TM gap above band 2 of a centred rectangular photonic crystal of round rods, with plane group cm

Light in the plane of an infinite crystal obeys −∇²E = (2πν)² εE, for the field perpendicular to the plane, where ν is 1 over the vacuum wavelength. The cell is spanned by perpendicular vectors of lengths 1 and 0.8, with the extra translation (1/2, 1/2). With centres in fractional coordinates, ε = 9 in a disc of radius 0.03 centred at (0, 0); ε = 9 in discs of radius 0.06 centred at (0.2, 3/4) and (0.3, 1/4); and ε = 1 elsewhere. Bound max ν₂(k) and min ν₃(k) over the Brillouin zone.

Bounds, including that on |k|, are rounded outwards (lower ones down, upper ones up). So are the percentages that bound gap/midgap, which come from the printed bounds on ν.

Wave vectors are listed in the reciprocal basis, so exp(2πi G·r) is periodic for integers G = (h, j) with h + j even, and |G|² = h² + 1.5625j². The discs fill f = 2×π×0.03²/0.8 ≈ 0.007069 and 4×π×0.06²/0.8 ≈ 0.05655 of the cell. So ε has mean 1.509 and Fourier coefficients 8 × Σ f F S, where F = 2J₁(x)/x at x = 2π|G| × radius, and S is the mean of exp(−2πi G·r) over the centres. These are the first few, with each entry calculated from unrounded values:

G | G² | x | F | S | coefficient
(1, 1) | 2.5625 | 0.30, 0.60 | 0.989, 0.955 | 1, 0.309i | 0.056 + 0.134i
(2, 0) | 4 | 0.38, 0.75 | 0.982, 0.931 | 1, −0.809 | −0.285
(0, 2) | 6.25 | 0.47, 0.94 | 0.972, 0.893 | 1, −1 | −0.349
(2, 2) | 10.25 | 0.60, 1.21 | 0.955, 0.829 | 1, 0.809 | 0.357
(3, 1) | 10.5625 | 0.61, 1.23 | 0.954, 0.824 | 1, −0.809i | 0.054 − 0.301i
(1, 3) | 15.0625 | 0.73, 1.46 | 0.935, 0.755 | 1, −0.309i | 0.053 − 0.106i
(4, 0) | 16 | 0.75, 1.51 | 0.931, 0.741 | 1, 0.309 | 0.156

Write [g] for a function's matrix in the kept plane waves. Ritz's method, with [ε], gives upper bounds. By Cauchy–Schwarz, multiplication by a positive g is at least the operator that is [1/g]⁻¹ on those waves and 0 on the rest. Apply that to g = c − ε, with a constant c > 9. The omitted waves then decouple and see ε = c. So replacing [ε] by c − [1/g]⁻¹ gives lower bounds, so long as each omitted wave has |k + G|² ≥ cν².

For example, at k = (1/2, 1/2) keep the two waves with |k + G|² = 41/64, the next having 169/64. The better standing wave puts 0.0636 + 0.0181 of its square in the discs, so ν₁² ≤ (41/64)/(0.0817×9 + 0.9183×1), or ν₁ ≤ 0.623. For ν = 0.467, c ≈ 12.11, and the replacement's larger eigenvalue is c − 1/(0.0817×0.32154 + 0.9183×0.090009) ≈ 2.929, at most |k|²/ν² ≈ 2.937. So ν₁ ≥ 0.467 there.

Symmetry and time reversal leave 1/4 of the zone, a quadrilateral with corners Γ = (0, 0), (1, 0), (1, 9/50) and (0, 41/50). There |k| ≤ 1.025, so c = (least omitted |G| − 1.025)²/1.3², rounded down, serves up to ν = 1.3. Where a coarse search puts the edges:

waves | next G² | c | ν₂ at Γ | ν₃ at (1, 9/50) | time
17 | 15.0625 | 4.82 | ≤ 0.959, no lower bound | ≤ 0.956, no lower bound | 4 ms
41 | 36 | 14.6 | [0.840, 0.916] | [0.886, 0.951] | 13 ms
131 | 104 | 49.7 | [0.8977, 0.9049] | [0.9404, 0.9467] | 84 ms
349 | 281 | 146 | [0.9029, 0.9044] | [0.94480, 0.94568] | 0.7 s

With 349 waves, the symmetry points and corners have:

k | vacuum ν² | ν₂ | ν₃
Γ | 0, 41/16 (×4) | [0.902, 0.905] | [1.214, 1.217]
(1/2, 1/2) | 0.64 (×2), 2.64 (×2) | [0.650, 0.651] | [1.105, 1.108]
(1, 0) | 1 (×2), 25/16 (×2) | [0.779, 0.782] | [0.954, 0.956]
(1, 9/50) | 1.05 (×3) | [0.739, 0.741] | [0.944, 0.946]

The quadratic form is convex in k. So on a triangle, the top Ritz value in the centre's two lowest states is greatest at a corner, and bounds ν₂ from above. Five triangles give ν₂ ≤ 1.0119:

corners | its ν there
Γ, (1/2, 9/100), (1/2, 1/2) | 0.9992, 0.8589, 0.7385
Γ, (1/2, 1/2), (0, 41/100) | 0.9948, 0.7450, 0.8440
Γ, (1, 0), (1, 9/50) | 1.0119, 0.8143, 0.7948
(0, 41/100), (1/2, 1/2), (0, 41/50) | 0.8717, 0.6851, 0.7901
(1/2, 9/100), (1, 9/50), (1/2, 1/2) | 0.8892, 0.7945, 0.6700

For ν₃, take the lower-bound form, replace it by its tangent in k at the centre, and add a large penalty, of rank two, on its own two lowest states there. The least eigenvalue is then at most ν₃², and concave in k, so it's least at a corner. Five triangles give ν₃ ≥ 0.8393:

corners | its ν there
Γ, (1/2, 9/100), (1/2, 1/2) | 1.1734, 1.1016, 1.0190
Γ, (1/2, 1/2), (0, 41/100) | 1.1761, 1.0094, 1.0563
Γ, (1, 0), (1, 9/50) | 1.1068, 0.8484, 0.8402
(0, 41/100), (1/2, 1/2), (0, 41/50) | 1.0315, 1.0622, 0.8586
(1/2, 9/100), (1, 9/50), (1/2, 1/2) | 1.0843, 0.8393, 1.0687

Now bisect the worst cell repeatedly, each half keeping its parent's bound if that is better.

triangles | max ν₂ ≤ | min ν₃ ≥ | gap/midgap ≥ | time
2 + 2 | 1.0726 | 0.6513 | not proved | 0.7 s
5 + 5 | 1.0119 | 0.8393 | not proved | 2.2 s
20 + 20 | 0.9091 | 0.9207 | 1.2% | 9.7 s
80 + 80 | 0.9044 | 0.9446 | 4.3% | 36 s

So 0.9044 < ν < 0.9446 has no TM mode. Conversely ν₂ ≥ 0.9029 at Γ and ν₃ ≤ 0.94568 at (1, 9/50), which encloses both edges and limits the ratio to 4.7%. Before rounding, the cutoff's uncertainty in those two levels makes up 93% of the enclosures' combined width. The Ritz states of ν₂ at Γ and ν₃ at (0, 41/50) hold 83% and 23% of their electric energy where ε = 9.

TE modes fill this gap: band 2 runs from below 0.771 at (1/2, 1/2) to above 1.299 at Γ.

With 143 waves and other sizes:

radius | max ν₂ | min ν₃
0.015, 0.045 | [1.042, 1.056] | [1.002, 1.007]
0.025, 0.055 | [0.938, 0.949] | [0.964, 0.972]
0.035, 0.065 | [0.856, 0.867] | [0.908, 0.917]
0.045, 0.075 | [0.793, 0.802] | [0.841, 0.850]